7 repelling beads joined by 10 springs

Classical beads a to g move in three dimensions. Each of the springs ab, ac, ad, bc, bd, bf, cd, ce, cf, cg has the energy r²/2, and each of the 21 pairs of beads adds 1/r, r being their distance. Springs can cross. Enclose the lowest energy E₀.

Bounds are rounded outwards (lower ones down, upper ones up), the best c down, and energies in other dimensions up. Unless stated otherwise, gaps come from the printed bounds, and shares of the gap are rounded so that they add up.

For any w > 0, 1/r ≥ m(w) − wr²/2 with m = (3/2)w^(1/3), and equality at w = 1/r³. Giving each pair a weight w leaves Σ m(w) plus a quadratic form in the positions, with the matrix Ω = L − L(w), where L is the springs' graph Laplacian and L(w) that of the weights. So Ω ⪰ 0 proves E₀ ≥ Σ m(w).

Equal weights. The degrees are 3, 4, 6, 3, 1, 2, 1, and det(λ − L) = λ(λ − 1)²(λ − 2)(λ − 4)(λ − 5)(λ − 7). Its lowest nonzero root, 1, must cover the eigenvalue 7w of L(w), so w = 0.1428 (rounded down) and E₀ ≥ 16.46.

Paths. There are 10, 11 pairs at graph distances D = 1, 2. Try w = c/D³. By Cauchy–Schwarz a pair's r² is at most D times the sum of r² along a shortest path, so it loads each spring there by c/D², shared equally among such paths. The loads, divided by c, are
ce cg: 1 + 5/4 = 2.25
cf: 1 + 3/4 = 1.75
ac cd: 1 + (5/2)/4 = 1.625
bc: 1 + 2/4 = 1.5
bf: 1 + 1/4 = 1.25
ab bd: 1 + (1/2)/4 = 1.125
ad: 1
Loads up to 1 keep Ω ⪰ 0, so c ≈ 0.4444. The unrounded c gives m ≈ 1.1447, 0.5724 and E₀ ≥ 17.74. Testing Ω directly allows c = 0.5714, for 19.29.

Free weights. E is convex in the Gram matrix of the beads, so its minimum in 6 dimensions is easy to find, and its unrounded distances give the best w, here rounded down.
pairs | D | r | w | m | r in 3D
ab bd | 1 | 1.029 | 0.917 | 1.4573 | 1.03
ac cd | 1 | 1.211 | 0.562 | 1.2379 | 1.22
ad | 1 | 0.968 | 1.1 | 1.5484 | 0.96
bc | 1 | 1.084 | 0.784 | 1.3831 | 1.09
bf | 1 | 1.061 | 0.837 | 1.4136 | 1.06
ce cg | 1 | 1.397 | 0.366 | 1.0730 | 1.40
cf | 1 | 1.276 | 0.481 | 1.1753 | 1.28
ae ag de dg | 2 | 2.271 | 0.0853 | 0.6603 | 2.09–2.48
af df | 2 | 1.914 | 0.142 | 0.7826 | 1.92
be bg | 2 | 2.303 | 0.0818 | 0.6511 | 2.31
ef fg | 2 | 2.191 | 0.095 | 0.6844 | 2.19
eg | 2 | 1.913 | 0.142 | 0.7826 | 1.87
Ω has the diagonal 0.108, 0.381, 2.879, 0.108, 0.145, 0.208, 0.145, and exact elimination finds only the positive pivots 0.108, 0.318, 0.153, 0.003, 0.002, 0.001. So E₀ ≥ 20.716. Weights of 14 digits (<0.01 s) give 20.728, and with the best of 150 descents in 3D,
20.728 ≤ E₀ ≤ 20.749.

Relative to the upper bound, the gap is 21% with equal weights, 15% with paths, 7.0% with the best c and 0.10% with free weights. The relaxed optimum spans 4 dimensions (numerically), with Σx² = 4.82, 2.26, 1.83, 0.468 along its principal axes. The trial has Σx² = 4.98, 2.25, 2.20. Of the gap, from unrounded values, 0.6% is the quadratic form Ω, and the tangents lose 99.4%, led by the rows of ae (95.3%), eg (2.1%) and ad (1.3%). The best energies found in 1D (24.942) and in 2D (21.080) obey the same bound.